Effective mass along ∇x from the ground state's density, in a square lattice with plane group p4

In the infinite continuum, H = −∇² + (∇²√ρ)/√ρ has ground state √ρ, where

ρ = 1 − 0.3 C₁ − 0.1 C₂
C₁ = cos x + cos y
C₂ = cos(2x + y) + cos(x − 2y)

For small k along ∇x the lowest band is φ|k|². Bound φ = m/m*, which is also a mean-field condensate's superfluid fraction at this density.

Bounds are rounded outwards (lower ones down, upper ones up). Percentages come from the printed numbers.

For periodic u, the state √ρ exp(iκ(x + u)) has energy κ²J, where J = ⟨ρ|∇(x + u)|²⟩ is a mean over the cell. The best u is exact to order κ², so φ = min J. Term by term, 0.2 ≤ ρ ≤ 1.8, so φ ≥ 0.2. By Cauchy–Schwarz, any conserved current also gives a lower bound. A uniform one gives φ ≥ 1/⟨1/ρ⟩ ≥ 0.86, and straight streamlines (Leggett) the mean of each line's harmonic mean, φ ≥ 0.93. At fixed x, ρ averages to 1 − 0.3 cos x, so the best u(x) gives the harmonic mean of that, φ ≤ 0.954.

Any u has a residual r = ∇·ρ∇(x + u), and correcting it would lower J by exactly ⟨r (−∇·ρ∇)⁻¹ r⟩. Replacing ρ there by its extremes puts the minimum between J − R/0.2 and J − R/1.8, where R = ⟨r (−∇²)⁻¹ r⟩. These 15 waves are needed, with −∇²f = tf:

wave | t | mean square
f₁ = sin x | 1 | 1/2
f₂ = sin(2x + y) | 5 | 1/2
f₃ = sin(x − 2y) | 5 | 1/2
f₄ = sin(x + y) | 2 | 1/2
f₅ = sin(x − y) | 2 | 1/2
f₆ = sin 2x | 4 | 1/2
f₇ = sin 2y | 4 | 1/2
f₈ = sin(2x + 2y) | 8 | 1/2
f₉ = sin(2x − 2y) | 8 | 1/2
f₁₀ = sin(3x + y) | 10 | 1/2
f₁₁ = sin(3x − y) | 10 | 1/2
f₁₂ = sin(x + 3y) | 10 | 1/2
f₁₃ = sin(x − 3y) | 10 | 1/2
f₁₄ = sin(4x + 2y) | 20 | 1/2
f₁₅ = sin(2x − 4y) | 20 | 1/2

∇x·∇C₁ = −f₁ and ∇x·∇C₂ = −2 f₂ − f₃. So u = 0 has r = 0.3 f₁ + 0.2 f₂ + 0.1 f₃ and R = 0.3²×(1/2)/1 + 0.2²×(1/2)/5 + 0.1²×(1/2)/5 ≈ 0.05000, giving 0.750 ≤ φ ≤ 0.973, which gains nothing from below. Next vary u in f₁, f₂ and f₃.

−∇·(C₁∇f₁) = (1/2) f₄ + (1/2) f₅ + f₆
−∇·(C₂∇f₁) = (1/2) f₄ + f₉ + (3/2) f₁₀
−∇·(C₁∇f₂) = (3/2) f₄ + 2 f₆ + 3 f₈ + (7/2) f₁₀
−∇·(C₂∇f₂) = (5/2) f₁₁ + (5/2) f₁₂ + 5 f₁₄
−∇·(C₁∇f₃) = (3/2) f₅ − 2 f₇ + 3 f₉ + (7/2) f₁₃
−∇·(C₂∇f₃) = (5/2) f₁₁ − (5/2) f₁₂ + 5 f₁₅

With coefficients c₁, c₂ and c₃, J = 1 − 0.3 c₁ − 0.2 c₂ − 0.1 c₃ + 0.5 c₁² + 2.5 c₂² + 2.5 c₃². Near its minimum, u = 0.3 f₁ + 0.04 f₂ + 0.02 f₃ has J ≈ 0.9500 and
r = 0.078 f₄ + 0.054 f₅ + 0.114 f₆ − 0.012 f₇ + 0.036 f₈ + 0.048 f₉ + 0.087 f₁₀ + 0.015 f₁₁ + 0.005 f₁₂ + 0.021 f₁₃ + 0.02 f₁₄ + 0.01 f₁₅.
Then R ≈ 0.004543 (its largest parts being 36% from f₆, 33% from f₄ and 16% from f₅), so 0.927 ≤ φ ≤ 0.948. The best u has the symmetry of ∇x·∇ρ, and all such waves up to a cutoff give:

symmetrized waves in u | J ≤ | φ ≥ | φ ≤ | width/(1 − φ) | time
10 with t ≤ 5 | 0.9456 | 0.9405 | 0.9451 | 8.2% | 1 ms
22 with t ≤ 13 | 0.94427 | 0.94364 | 0.94420 | 1.0% | 1 ms
50 with t ≤ 32 | 0.944057 | 0.944016 | 0.944052 | 0.064% | 1 ms
112 with t ≤ 72 | 0.94404182 | 0.94404095 | 0.94404173 | 0.0014% | 2 ms

So 1.05927520 ≤ m*/m ≤ 1.05927609. Second order in ρ − 1 gives 1 − 0.05000, which is provably too high, by about 11% of 1 − φ.

Changing the modulation gives:

ρ | second order | certified φ
1 − 0.15 C₁ − 0.05 C₂ | 0.9875 | [0.9871, 0.9872]
1 − 0.1 C₂ | 0.9950 | [0.9949, 0.9950]
1 − 0.3 C₁ | 0.9550 | [0.9526, 0.9527]